Weighted Anderson clusters for the spin-(1, ½, ½) Heisenberg distorted diamond chain

Each cell n ∈ ℤ has spins aₙ, bₙ and cₙ of lengths 1, ½ and ½ (ħ = 1), and

H = Σₙ [aₙ·bₙ + cₙ·aₙ₊₁ − 2 bₙ·cₙ + 0.75 (aₙ·cₙ + bₙ·aₙ₊₁)].

Bound the ground-state energy per cell, e, by sharing each coupling among its copies in a finite cluster, equally and then optimally.

Gaps and percentage ranges come from the printed, rounded bounds, and the ranges are rounded outwards (lower ends down, upper ends up).

If the translates of K add up to H, then e is at least K's lowest level. All bounds are verified and rounded outwards. On the consecutive sites a₁, b₁, c₁, a₂ (written a₁…a₂), equal shares give

K = a₁·b₁ + c₁·a₂ − 2 b₁·c₁ + (3/4) (a₁·c₁ + b₁·a₂).

For total spin 1, with a₁ + b₁ and a₁ + b₁ + c₁ of lengths (½, 0), (½, 1), (3/2, 1) or (3/2, 2), the matrix is [[−9/4, 5√2/8, 1/2, 0], [5√2/8, −23/24, −25√2/24, √10/8], [1/2, −25√2/24, 31/48, 3√5/16], [0, √10/8, 3√5/16, −15/16]]. The sectors of K begin at −(3 + √233)/8 ≈ −2.283 for total spin 0 (2 multiplets), −3.1363 for 1 (4), −1.375 for 2 (3) and 1.25 for 3 (1). The lowest is a root of 32λ³ + 68λ² − 127λ − 80. So e ≥ −3.137.

On a₁…a₃, equal shares give

K = (1/2) (a₁·b₁ + a₂·b₂ + c₁·a₂ + c₂·a₃) − b₁·c₁ − b₂·c₂ + (3/8) (a₁·c₁ + a₂·c₂ + b₁·a₂ + b₂·a₃).

The lowest sectors of K begin at −2.831 for total spin 0 (13 multiplets), −3.062 for 1 (30), −2.435 for 2 (29) and −1.540 for 3 (17). So e ≥ −3.062.

The lowest multiplet has ⟨a₁·b₁⟩ = −0.84 and ⟨a₂·b₂⟩ = −0.71; ⟨c₁·a₂⟩ = −0.71 and ⟨c₂·a₃⟩ = −0.84; ⟨a₁·c₁⟩ = −0.75 and ⟨a₂·c₂⟩ = −0.61; ⟨b₁·a₂⟩ = −0.61 and ⟨b₂·a₃⟩ = −0.75. To first order, moving part of a positive coupling to a copy with a higher mean raises the level. Optimizing and rounding gives

K = 0.25 a₁·b₁ + 0.75 a₂·b₂ + 0.75 c₁·a₂ + 0.25 c₂·a₃ − b₁·c₁ − b₂·c₂ + 0.25 a₁·c₁ + 0.5 a₂·c₂ + 0.5 b₁·a₂ + 0.25 b₂·a₃.

The lowest sectors of K begin at −2.894 for total spin 0, −3.028 for 1, −2.636 for 2 and −2.076 for 3. So e ≥ −3.028. This cluster's −3.026 in the table below uses the shares before rounding.

Matrix-product states of bond dimension χ give e ≤ −2.686 (χ = 2), −2.916 (χ = 4), −2.962 (χ = 8) and −2.966 (χ = 16 to 48). For 10 of the 21 clusters tried, picked by their results, the table has the lower bound with equal shares, that level's total spin, and the bound with optimized shares. A gap is the distance to −2.966 as a fraction of |e| ≈ 2.966.

cluster | spins | states | equal shares | total spin | gap | optimized | gap | time
a₁…a₂ | 4 | 36 | −3.137 | 1 | 5.8% | −3.137 | 5.8% | 0.02 s
b₁…c₂ | 5 | 48 | −3.135 | 1 | 5.7% | −3.135 | 5.7% | 0.02 s
a₁…c₂ | 6 | 144 | −3.136 | 0 | 5.7% | −3.135 | 5.7% | 0.03 s
a₁…a₃ | 7 | 432 | −3.062 | 1 | 3.2% | −3.026 | 2.0% | 0.05 s
a₁…b₃ | 8 | 864 | −3.091 | ½ | 4.2% | −3.026 | 2.0% | 0.1 s
a₁…c₃ | 9 | 1728 | −3.056 | 0 | 3.0% | −3.026 | 2.0% | 0.5 s
b₁…b₄ | 10 | 3456 | −3.078 | ½ | 3.8% | −3.012 | 1.6% | 0.4 s
c₁…c₄ | 10 | 3456 | −3.078 | ½ | 3.8% | −3.012 | 1.6% | 0.4 s
a₁…a₄ | 10 | 5184 | −3.030 | 1 | 2.2% | −2.994 | 0.94% | 0.7 s
a₁…b₄ | 11 | 10368 | −3.056 | ½ | 3.0% | −2.994 | 0.94% | 2 s

So −2.994 ≤ e ≤ −2.966. The lower bound comes from the row a₁…b₄, whose shares are listed below. Optimized, a₁…a₃ already beats the −3.030 of ten spins with equal shares. The cluster b₁…b₄, which cuts a₁·b₁, a₁·c₁ on the left and b₄·c₄, a₄·c₄, b₄·a₅ on the right, leaves an optimized gap of 0.046, which is 1.6 times the 0.028 of a₁…a₄, which cuts c₀·a₁, b₀·a₁ on the left and a₄·b₄, a₄·c₄ on the right. On a₁…c₃ optimizing gains 0.030. With the rest kept equal, reweighting aₙ·bₙ and cₙ·aₙ₊₁ alone recovers 34% of the unrounded gain; bₙ·cₙ alone, 2%; aₙ·cₙ and bₙ·aₙ₊₁ alone, 44% (separate gains need not add up).

On a₁…b₄, the rounded shares below, listed from left to right, prove e ≥ −2.994. At the optimum, some state of the lowest level gives all copies of a term one mean. The means are uncertified.

term | copies' means at equal shares | new shares | common mean at the optimum | trial state
aₙ·bₙ | −0.80, −0.71, −0.70, −0.94 | 0.11, 0.54, 0.34, 0.01 | −0.755 | −0.753
cₙ·aₙ₊₁ | −0.71, −0.75, −0.77 | 0.34, 0.54, 0.12 | −0.755 | −0.753
bₙ·cₙ | 0.25, 0.25, 0.25 | 0.25, −2.49, 0.24 | 0.247 | 0.247
aₙ·cₙ | −0.75, −0.65, −0.64 | 0.13, 0.34, 0.28 | −0.658 | −0.644
bₙ·aₙ₊₁ | −0.66, −0.69, −0.72 | 0.27, 0.34, 0.14 | −0.658 | −0.644

The classical energy is −2.25, so fluctuations deepen it by 31.8 to 33.1%. Linear spin-wave theory gives −2.8928, above [−2.994, −2.966].

With coupling J on aₙ·cₙ and bₙ·aₙ₊₁, the cluster a₁…a₃ has these rounded best shares. The upper bounds use χ ≤ 16.

J | equal-share bound | shares of aₙ·bₙ | cₙ·aₙ₊₁ | bₙ·cₙ | aₙ·cₙ | bₙ·aₙ₊₁ | e ≥ | e ≤
0.375 | −2.586 | 0.3, 0.7 | 0.7, 0.3 | −1, −1 | 0.2, 0.175 | 0.2, 0.175 | −2.563 | −2.525
1.125 | −3.600 | 0.3, 0.7 | 0.7, 0.3 | −1, −1 | 0.4, 0.725 | 0.8, 0.325 | −3.558 | −3.481
1.5 | −4.180 | 0.4, 0.6 | 0.6, 0.4 | −1, −1 | 0.4, 1.1 | 1.1, 0.4 | −4.130 | −4.047
2.25 | −5.428 | 0.5, 0.5 | 0.5, 0.5 | −1, −1 | 0.5, 1.75 | 1.75, 0.5 | −5.370 | −5.287